Free energy of a sixteen-vertex model on the square lattice

Each edge of the infinite square lattice is empty (0) or carries a bond (1). A vertex has Boltzmann weight 2 with two bonds in line or four bonds; 1 with two bonds at a right angle; and is otherwise forbidden. Bound κ = lim Z^(1/N), where Z sums these weights on a rectangle of N vertices, with the outgoing edges free. The free energy per vertex is −kT ln κ.

Bounds are rounded outwards (lower ones down, upper ones up), and the gaps between them come from the printed numbers.

Let λₙ and μₙ be the growth factors of Z per row on an open strip and on a cylinder, with rows of n vertices. Building Z column by column instead uses a matrix S that is symmetric, because the weights are mirror symmetric. Rayleigh's principle for S, with half of a strip as trial vector, gives κ^(n−m) ≥ λₙ/λₘ for even m < n, and tr Sⁿ gives κⁿ ≤ μₙ for even n (Calkin–Wilf).

Each growth factor is the top eigenvalue of a transfer matrix T, in which a row stands for the n edges that lead to the next. Rows equivalent under spatial symmetry form one class. Entry (i, j) sums the weights of all rows of class j that can follow one of class i. Rows that are forbidden, or that nothing can follow, are left out.

With no vertices a row is one free edge, so λ₀ = 2.
Strip of 1, on 0, 1: T = [2 2; 2 4], so λ₁ = 3 + √5 ≈ 5.2361.
Strip of 2, on 00, 01, 11: T = [4 4 2; 2 6 4; 2 8 8] has the characteristic factor x³ − 18x² + 60x − 40, so λ₂ ≈ 13.887.
Cylinder of 2, joined both ways round, on 00, 01, 11: T = [4 0 2; 0 6 0; 2 0 8] has the characteristic factor x² − 12x + 28, so μ₂ = 6 + 2√2 ≈ 8.8284.
Strip of 3, on 000, 001, 010, 011, 101, 111: T = [8 8 0 4 2 2; 4 10 2 6 4 4; 0 4 8 8 2 4; 2 6 4 12 4 8; 2 8 2 8 8 8; 2 8 4 16 8 16] maps (14, 20, 18, 27, 27, 43) to (520, 734, 666, 996, 1000, 1596), so 734/20 ≤ λ₃ ≤ 520/14. Numerically, λ₃ ≈ 36.976.
Cylinder of 3, on 000, 001, 011, 111: T = [8 0 6 0; 0 12 0 4; 2 0 16 0; 0 12 0 16] has the characteristic factor x² − 28x + 144, so μ₃ = 14 + 2√13 ≈ 21.211.
Strip of 4, on 0000, 0001, 0010, 0011, 0101, 0110, 0111, 1001, 1011, 1111: T = [16 16 0 8 0 4 4 4 4 2; 8 20 4 10 2 2 6 8 8 4; 0 4 20 10 10 0 8 2 6 4; 4 10 10 18 8 4 12 4 12 8; 0 2 10 8 18 4 12 4 12 8; 4 4 0 8 8 16 16 2 8 8; 2 6 8 12 12 8 24 4 16 16; 4 16 4 8 8 2 8 16 16 8; 2 8 6 12 12 4 16 8 24 16; 2 8 8 16 16 8 32 8 32 32] maps (10, 14, 13, 20, 18, 17, 27, 20, 27, 43) to (994, 1392, 1286, 1954, 1782, 1704, 2648, 1966, 2662, 4244), so 1954/20 ≤ λ₄ ≤ 1704/17. Numerically, λ₄ ≈ 98.579.
Cylinder of 4, on 0000, 0001, 0011, 0101, 0111, 1111: T = [16 0 16 0 0 2; 0 24 0 0 14 0; 4 0 26 8 0 8; 0 0 16 18 0 8; 0 14 0 0 40 0; 2 0 32 16 0 32] has the characteristic factor x⁴ − 92x³ + 2512x² − 26000x + 87728, so μ₄ ≈ 53.634.
Cylinder of 6, on 000000, 000001, 000011, 000101, 000111, 001001, 001011, 001111, 010101, 010111, 011011, 011111, 111111: T = [64 0 96 0 0 0 0 24 0 0 12 0 2; 0 96 0 0 56 0 48 0 0 0 0 22 0; 16 0 108 32 0 4 0 58 0 16 24 0 8; 0 0 32 76 0 32 0 48 0 42 8 0 8; 0 56 0 0 106 0 88 0 4 0 0 72 0; 0 0 8 64 0 72 0 48 0 48 2 0 8; 0 24 0 0 44 0 134 0 20 0 0 72 0; 4 0 58 48 0 24 0 120 0 80 40 0 32; 0 0 0 0 12 0 120 0 66 0 0 72 0; 0 0 16 42 0 24 0 80 0 120 40 0 32; 4 0 48 16 0 2 0 80 0 80 80 0 32; 0 22 0 0 72 0 144 0 24 0 0 224 0; 2 0 48 48 0 24 0 192 0 192 96 0 128], so μ₆ ≈ 366.23.

Each eigenvalue lies between a Rayleigh quotient and the largest ratio (Tv)ᵢ/vᵢ of a positive vector (Collatz–Wielandt), and what follows uses those enclosures unrounded, or the exact values. The table skips some odd n, takes the best m, and gives the least gap so far in ln κ over the estimated entropy, Δ ≈ 0.52 per vertex.
n | m | κ ≥ | κ ≤ | gap/Δ | time
1 | 0 | 2.6180 | – | – | <0.01 s
2 | 0 | 2.6350 | 2.9713 | 23% | <0.01 s
3 | 2 | 2.6626 | – | 21% | <0.01 s
4 | 2 | 2.6643 | 2.7062 | 3.0% | <0.01 s
5 | 4 | 2.6670 | – | 2.8% | <0.01 s
6 | 4 | 2.6672 | 2.6749 | 0.55% | <0.01 s
8 | 6 | 2.6675 | 2.6693 | 0.13% | <0.01 s
10 | 8 | 2.66761 | 2.66801 | 0.029% | 0.01 s
12 | 10 | 2.66761 | 2.66773 | 0.0087% | 0.04 s
14 | 12 | 2.667620 | 2.667648 | 0.0020% | 0.2 s
16 | 14 | 2.6676201 | 2.6676276 | 0.00054% | 0.8 s

The trial vector may also weight the states 0, 1 along each side of the strip: (2, 3) lifts √(λ₂/λ₀) from 2.6350 to 2.6661, and (3, 4) lifts √(λ₄/λ₂) from 2.664347 to 2.667569.

Altogether 0.9811867 ≤ ln κ ≤ 0.9811896. With all weights raised to the powers 1 ∓ 0.005, μ₁₆ gives κ ≤ 2.6614733 and κ ≤ 2.6738051. As ln κ is convex in that power, chords to κ ≥ 2.6676201 bound its slope, the mean log weight per vertex: 0.4613 ≤ ⟨ln w⟩ ≤ 0.4632. So the entropy has 0.5179 ≤ ln κ − ⟨ln w⟩ ≤ 0.5199.